Bottom of the lowest band, from local energies, in a one-dimensional lattice with a centre of inversion

A particle in the infinite continuum has H = −∇² + V, where

V = −25 C₁ − 12 C₂ − 15 C₃
C₁ = cos 3x
C₂ = cos 5x
C₃ = cos 6x

Here x is the position times the lattice's wave number b, and energies are in units of ħ²b²/2m. Bound the least energy E₀, which is measured from V's mean.

Bounds are rounded outwards (lower ones down, upper ones up). Percentages come from the printed numbers.

Term by term, V ≥ v = −(25×1 + 12×1 + 15×1) = −52. To improve on E₀ ≥ −52, write H = (∇ + ∇S)†·(∇ + ∇S) + ε, with S real and periodic. Here ε = V + ∇²S − |∇S|² is the local energy of exp(−S). The first term is nonnegative and annihilates exp(−S), so min ε ≤ E₀ ≤ max ε (Barta).

Build S from C₁, C₂ and C₃. Each symmetrized wave C below has −∇²C = tC, so its coefficient in ∇Cᵢ·∇Cⱼ is that in CᵢCⱼ times (tᵢ + tⱼ − t)/2.

wave | t | size at most
C₁ | 9 | 1
C₂ | 25 | 1
C₃ | 36 | 1
C₄ = cos x | 1 | 1
C₅ = cos 2x | 4 | 1
C₆ = cos 8x | 64 | 1
C₇ = cos 9x | 81 | 1
C₈ = cos 10x | 100 | 1
C₉ = cos 11x | 121 | 1
C₁₀ = cos 12x | 144 | 1

C₁² = 1/2 + (1/2) C₃, so |∇C₁|² = 9/2 − (9/2) C₃
C₁C₂ = (1/2) C₅ + (1/2) C₆, so ∇C₁·∇C₂ = (15/2) C₅ − (15/2) C₆
C₁C₃ = (1/2) C₁ + (1/2) C₇, so ∇C₁·∇C₃ = 9 C₁ − 9 C₇
C₂² = 1/2 + (1/2) C₈, so |∇C₂|² = 25/2 − (25/2) C₈
C₂C₃ = (1/2) C₄ + (1/2) C₉, so ∇C₂·∇C₃ = 15 C₄ − 15 C₉
C₃² = 1/2 + (1/2) C₁₀, so |∇C₃|² = 18 − 18 C₁₀

For S = s₁C₁ + s₂C₂ + s₃C₃, ε has mean −4.5 s₁² − 12.5 s₂² − 18 s₃², and its terms include C₁ times −25 − 9 s₁ − 18 s₁s₃, C₂ times −12 − 25 s₂ and C₃ times −15 − 36 s₃ + 4.5 s₁².

The coefficients −25/9, −0.48 and −5/12 would make ∇²S cancel V. Tuned for a term-by-term estimate, S = −1.8 C₁ gives
ε = −14.58 − 8.8 C₁ − 12 C₂ − 0.42 C₃.
The waves add up to at most 21.22 in size, so E₀ ≥ −35.8.

Tuned for the true minimum, S = −1.9 C₁ − 0.22 C₂ + 0.05 C₃ gives
ε = −16.895 − 6.19 C₁ − 6.5 C₂ − 0.555 C₃ + 0.33 C₄ − 6.27 C₅ + 6.27 C₆ − 1.71 C₇ + 0.605 C₈ − 0.33 C₉ + 0.045 C₁₀.
At x = 0, ε ≈ −31.20, and subdivision proves −31.31 ≤ ε ≤ −2 everywhere.

Since min ε is concave in S, it can be maximized numerically, and then proved by subdivision. The listed waves join S in order of their terms' sizes in the last ε above. The shortfall is measured from the upper end of −30.7488295 ≤ E₀ ≤ −30.7488294, which Ritz's method and a Schur complement give in 54 fully symmetric functions (the ground state is positive, so it has that symmetry).

waves in S | rounded coefficients of C₁, C₂, C₃ | E₀ ≥ | relative shortfall | time
C₁, C₂ and C₃ | −1.9, −0.21, 0.05 | −31.26 | 1.7% | 49 ms
+ C₅, C₆ | −1.6, 0.05, −0.04 | −30.74922 | 0.0013% | 48 ms
+ C₄, C₇, C₈ | −0.84, −0.073, −0.093 | −30.748890 | 0.00020% | 87 ms
+ C₉, C₁₀ | −1.0, 0.07, −0.17 | −30.748888 | 0.00019% | 0.2 s

Second-order perturbation theory gives −25²×(1/2)/9 − 12²×(1/2)/25 − 15²×(1/2)/36 ≈ −40.73, which is provably too low, by about 32% of |E₀|.

Scale V by λ, and compare the first row's bound and relative shortfall with those of the Schur complement on the 7 functions of least t, which lowers λV among the rest to a floor proved afresh for each λ. Barta's bounds use the unrounded coefficients.

λ | E₀ at most | floor of λV | rounded coefficients in S | Barta | Schur
0.25 | −3.505 | −13 | −0.69, −0.12, 0.002 | −4.19 (20%) | −3.552 (1.3%)
1 | −30.7488294 | −52 | −1.9, −0.21, 0.05 | −31.26 (1.7%) | −34.37 (12%)
4 | −163.60 | −208 | −4.3, −0.45, 0.15 | −164.04 (0.27%) | −214 (31%)
16 | −741.42 | −832 | −8.9, −0.90, 0.34 | −741.82 (0.054%) | −984 (33%)

Barta's bound is the higher only at λ = 1, 4 and 16.